A spin glass with local fields on the simple cubic lattice, repeating every 27 sites

The infinite simple cubic lattice consists of the integer points (x, y, z), with metric R² = x² + y² + z². Spins σ = ±1 have H = −Σ J σσ′ − Σ η σ, with bonds on the pairs at R² = 1. The couplings have periods (3,0,0), (0,3,0) and (0,0,3). A cell's sites are a (0,0,0), b (1,0,0), c (2,0,0), d (0,1,0), e (1,1,0), f (2,1,0), g (0,2,0), h (1,2,0), i (2,2,0), j (0,0,1), k (1,0,1), l (2,0,1), m (0,1,1), n (1,1,1), o (2,1,1), p (0,2,1), q (1,2,1), r (2,2,1), s (0,0,2), t (1,0,2), u (2,0,2), v (0,1,2), w (1,1,2), x (2,1,2), y (0,2,2), z (1,2,2), A (2,2,2). Two letters name a bond, which may cross into the next cell. Unless listed, J = 1 and η = 0.

Sample 1: J = −1 on ag, bc, be, bh, eh, gy, lo, no, nw, qz, rA, tw, vw, wz; η = −1 on d; η = 1 on i, t, u, v; η = −2 on f, p, x; η = 2 on a, l, o, A.
Sample 2: J = −1 on aj, be, st, uA, vy; η = −1 on s; η = 1 on g, k, m; η = −2 on u, z; η = 2 on p, w, y.
Sample 3: J = −1 on as, dv, gp, hi, hq, nw; η = −1 on g, p, s; η = 1 on c, f; η = 2 on d.
Sample 4: J = −1 on ab, ad, de, dg, eh, hq, jp, lr, mo, sv, wz; η = 1 on a, h; η = −2 on k, s, u; η = 2 on i.

Bound each sample's ground-state energy per cell, E₀, over all configurations of the infinite lattice.

Per cell, E = −S + 2W, where S is the sum of the strengths |J| and |η|, and W is that sum over the broken (positive) terms. A loop with a negative product of J, or a path [a…b] with a negative product of J and its two end fields, must break one of these terms. If such loops and paths are weighted so that those through each term add to at most its strength, their total weight is at most W. Those tried here repeat no letter, paths have at most 6 terms, and loops must close in the infinite lattice.

Sample 1 has S = 100. Its shortest candidates have 3 terms ([ad], [dv], [fi], [fo], [lo], [ox], [ux], [vx], [xA]), and the best weights give W ≥ 6. Breaking fi, d, o, x in every cell (a single letter is a field) would pay for these, but gives agpj no break. Allowing up to 4, 5 terms (75, 248 candidates) gives 18, 19.
The certificate puts weight 1 on [ad], [fo], [ox], [xA], agpj, benk, bhzt, dewv, efih, giAy, jlom, norq, pqzy, tuxw, [fcu], [irA], [lrp], [pmv], [abcl]. So E₀ ≥ −100 + 2·19 = −62.
Setting σ = −1 only on e, w breaks ag, bc, bh, de, ef, en, gy, lo, no, qz, rA, wx, d, f, p, x, so W = 19 and E₀ = −62. The shortest loops and paths proved 32% of W.

Sample 2 has S = 95. Its shortest candidates have 3 terms ([sy], [wz], [yz]), and the best weights give W ≥ 3. Breaking sy, wz, yz in every cell would pay for these, but gives admj no break. Allowing up to 4 terms (49 candidates) gives 10.
The certificate puts weight 1 on [sy], [wz], [yz], admj, abts, benk, ciAu, vxAy, [klu], [utw]. So E₀ ≥ −95 + 2·10 = −75.
Setting σ = +1 on the whole cell breaks aj, be, st, uA, vy, s, u, z, so W = 10 and E₀ = −75. The shortest loops and paths proved 30% of W.

Sample 3 has S = 88. Its shortest candidates have 3 terms ([dg], [gp]), and the best weights give W ≥ 1. Breaking g in every cell would pay for these, but gives agpj no break. Allowing up to 4 terms (28 candidates) gives 9.
The certificate puts weight 1 on [dg], agpj, abts, dewv, ehqn, hiAz, noxw, [cus], [dmp]. So E₀ ≥ −88 + 2·9 = −70.
Setting σ = +1 on the whole cell breaks as, dv, gp, hi, hq, nw, g, p, s, so W = 9 and E₀ = −70. The shortest loops and paths proved 11% of W.

Sample 4 has S = 91. Its shortest candidate has 3 terms ([as]), and the best weights give W ≥ 1. Breaking as in every cell would pay for it, but gives admj no break. Allowing up to 4 terms (41 candidates) gives 15.
The certificate puts weight 1 on abts, acfd, dgyv, denm, efih, ghqp, jpys, klrq, morp, nqzw, suxv, [ajk], [hbk], [iAu], [icu]. So E₀ ≥ −91 + 2·15 = −61.
Setting σ = +1 only on d breaks ab, df, dm, dv, eh, hq, jp, lr, mo, sv, wz, a, h, i, so W = 15 and E₀ = −61. The shortest loops and paths proved 6.7% of W.

All this took 0.3 s, with the cell's loops and paths already listed.